Ising square-lattice fragment of seven spins with a mode that stretches one bond and shortens another

With Pauli matrices X, Y, Z, and no cut-off on the quanta, whose energy is the unit,
H = h + a†a + gV(a + a†), g = 0.8,
h = 0.25(X₁ + X₂ + X₃ + X₄ + X₅ + X₆ + X₇) + 0.5(Z₁Z₂ + Z₂Z₃ + Z₂Z₅ + Z₂Z₇ + Z₃Z₄ + Z₄Z₅ + Z₅Z₆),
V = −Z₂Z₅ + Z₅Z₆.
Enclose the lowest energy E.

Bounds, which may include a small safety margin, are rounded outwards (lower ones down, upper ones up). Gaps come from the printed numbers.

h has the lowest level −3.780. With |A|² = A†A, dropping |a + gV|² leaves h − 0.64V² ≥ −5.355, where
V² = 2 − 2Z₂Z₆.
The bound ignores the commutators
C = [h, V] = 0.5i(Y₂Z₅ + Z₂Y₅ − Y₅Z₆ − Z₅Y₆),
D = [V, C] = −X₂ − X₆ − 2X₅ + 2Z₂X₅Z₆,
C†C = 1 + 0.5(X₂X₅ − Y₂Y₆ − Z₂Z₆ + X₅X₆).

Eigenstates have ⟨[H, Va]⟩ = ⟨(C − V)a − gV²⟩ = 0. Adding cg times this and its adjoint turns the square into |a + g(1 − c)V − gcC|², and leaves h − g²[(1 + c²)V² − c(1 − c)D + c²C†C]. Its lowest level, a lower bound on E for any c, is at least −5.320 at c = 0.03, −5.307 at 0.05, −5.306 at 0.1, −5.348 at 0.15 and −5.424 at 0.2 (near the best of eleven values tried, 50 ms in all). For c = 0.1 the operator is
h − 0.6464V² + 0.0576D − 0.0064C†C = −1.2992 + 0.25(X₁ + X₃ + X₄ + X₇) + 0.1924(X₂ + X₆) + 0.1348X₅ + 0.5(Z₁Z₂ + Z₂Z₃ + Z₂Z₅ + Z₂Z₇ + Z₃Z₄ + Z₄Z₅ + Z₅Z₆) − 0.0032(X₂X₅ − Y₂Y₆ + X₅X₆) + 1.296Z₂Z₆ + 0.1152Z₂X₅Z₆.

The adiabatic bound works with the coordinate q = (a + a†)/2 instead. The zero-point energy of an oscillator of frequency κ gives a†a ≥ (1 − κ²)q² − (1 − κ)/2, and what is left can be minimized at each q. The lowest level of h + 1.6qV is concave in q, so it lies above its chords, and its slope is at most 3.2 in size. At q = −2, −1.75, …, 2 it is at least −9.103, −8.306, −7.511, −6.717, −5.927, −5.146, −4.4, −3.888, −3.781, −3.762, −3.785, −4.453, −5.24, −6.033, −6.828, −7.624, −8.421. With κ = 0.1 the worst piece is −2.741 + 3.18q + 0.99q² − 0.45, at q ≈ −1.606, so E ≥ −5.745. A finer and wider grid gives −5.745 at κ = 0.1, and a coherent state at q = −1.5625 gives E ≤ −5.267.

Ritz gives −4.037 with 1 quantum, −4.536 with 2, −5.061 with 4 and −5.2663 with 8. From below, E ≥ x if every 128×128 pivot Fₙ = h + n − x − (n + 1)g²VFₙ₊₁⁻¹V is positive, where a completed square shows Fₙ ≥ n/2 for large n. With that and Ritz at 25 quanta, E is in [−5.2720229, −5.2720228] (0.4 s). Relative to the shift from h's level (≈ 1.49) the gaps are 5.6% (square), 2.3% (commutator) and 32% (adiabatic).

uncertified means | h | V² | D | C†C
lowest level at c = 0 | −2.86 | 3.90 | 2.27 | 1.54
at c = 0.1 | −2.78 | 3.94 | 0.50 | 1.50
Ritz state, with ⟨a†a⟩ ≈ 2.5 | −2.75 | 3.97 | 0.40 | 1.50

As g varies, with the lower bounds on the left:
g | square | commutator (c) | adiabatic (κ) | E | coherent state
0.2 | −3.792 | −3.789 (0.2) | −3.833 (0.9) | [−3.786, −3.785] | −3.780
0.4 | −3.859 | −3.838 (0.2) | −3.984 (0.6) | [−3.815, −3.814] | −3.781
0.6 | −4.307 | −4.257 (0.1) | −4.630 (0.15) | [−4.199, −4.198] | −4.172
0.8 | −5.355 | −5.306 (0.1) | −5.745 (0.1) | [−5.273, −5.272] | −5.267
1.2 | −8.526 | −8.469 (0.03) | −8.943 (0.05) | [−8.454, −8.453] | −8.453
1.6 | −12.997 | −12.937 (0.02) | −13.428 (0) | [−12.928, −12.927] | −12.925